Bottom of the lowest band, from local energies, in an oblique lattice with plane group p2

A particle in the infinite continuum has H = −∇² + V, where

V = 0.8 C₁ + 0.6 C₂
C₁ = cos x
C₂ = cos(x − y)

The coordinates are the phases bᵢ·r of the cell's reciprocal basis, so ∇² = ∂x² + 0.5∂x∂y + 1.25∂y², with energies in units of ħ²b₁²/2m. Reciprocal vectors G = (h, j) have integer entries, and |G|² = h² + 0.5hj + 1.25j². Bound the least energy E₀, which is measured from V's mean.

Bounds are rounded outwards (lower ones down, upper ones up). Percentages come from the printed numbers.

Term by term, V ≥ v = −(0.8×1 + 0.6×1) = −1.4. To improve on E₀ ≥ −1.4, write H = (∇ + ∇S)†·(∇ + ∇S) + ε, with S real and periodic. Here ε = V + ∇²S − |∇S|² is the local energy of exp(−S). The first term is nonnegative and annihilates exp(−S), so min ε ≤ E₀ ≤ max ε (Barta).

Build S from C₁ and C₂. Each symmetrized wave C below has −∇²C = tC, so its coefficient in ∇Cᵢ·∇Cⱼ is that in CᵢCⱼ times (tᵢ + tⱼ − t)/2.

wave | t | size at most
C₁ | 1 | 1
C₂ | 1.75 | 1
C₃ = cos y | 1.25 | 1
C₄ = cos 2x | 4 | 1
C₅ = cos(2x − y) | 4.25 | 1
C₆ = cos(2x − 2y) | 7 | 1

C₁² = 1/2 + (1/2) C₄, so |∇C₁|² = 1/2 − (1/2) C₄
C₁C₂ = (1/2) C₃ + (1/2) C₅, so ∇C₁·∇C₂ = (3/8) C₃ − (3/8) C₅
C₂² = 1/2 + (1/2) C₆, so |∇C₂|² = 7/8 − (7/8) C₆

For S = s₁C₁ + s₂C₂, ε has mean −0.5 s₁² − 0.875 s₂², and its terms include C₁ times 0.8 − s₁ and C₂ times 0.6 − 1.75 s₂.

The coefficients 0.8 and 12/35 would make ∇²S cancel V. Tuned for a term-by-term estimate, S = 0.24 C₁ + 0.34 C₂ gives
ε = −0.12995 + 0.56 C₁ + 0.005 C₂ − 0.0612 C₃ + 0.0288 C₄ + 0.0612 C₅ + 0.10115 C₆.
The waves add up to at most 0.8174 in size, so E₀ ≥ −0.948.

Tuned for the true minimum, S = 0.43 C₁ + 0.24 C₂ gives
ε = −0.14285 + 0.37 C₁ + 0.18 C₂ − 0.0774 C₃ + 0.09245 C₄ + 0.0774 C₅ + 0.0504 C₆.
Subdivision proves −0.616 ≤ ε ≤ 0.56 everywhere.

Since min ε is concave in S, it can be maximized numerically, and then proved by subdivision. The listed waves join S in order of their terms' sizes in the last ε above. The shortfall is measured from the upper end of −0.368986 ≤ E₀ ≤ −0.368985, which Ritz's method and a Schur complement give in 469 fully symmetric functions (the ground state is positive, so it has that symmetry).

waves in S | rounded coefficients of C₁, C₂ | E₀ ≥ | relative shortfall | time
C₁ and C₂ | 0.43, 0.24 | −0.616 | 67% | 24 ms
+ C₃, C₄ | 0.54, 0.24 | −0.477 | 29% | 27 ms
+ C₅, C₆ | 0.60, 0.29 | −0.428 | 16% | 46 ms
+ 6 more from the previous row's ε | 0.67, 0.31 | −0.390 | 5.7% | 79 ms
+ 12 more from the previous row's ε | 0.70, 0.32 | −0.3744 | 1.5% | 0.2 s
+ 24 more from the previous row's ε | 0.72, 0.32 | −0.36942 | 0.12% | 0.8 s

Add one wave to C₁ and C₂ and optimize again. C₃ with a rounded coefficient of −0.10 gives E₀ ≥ −0.508 (removing 44% of the shortfall), C₄ with 0.035 gives −0.552 (26%), C₅ with 0.039 gives −0.520 (39%) and C₆ with 0.015 gives −0.555 (25%).

Second-order perturbation theory gives −0.8²×(1/2)/1 − 0.6²×(1/2)/1.75 ≈ −0.4229, which is provably too low, by about 15% of |E₀|.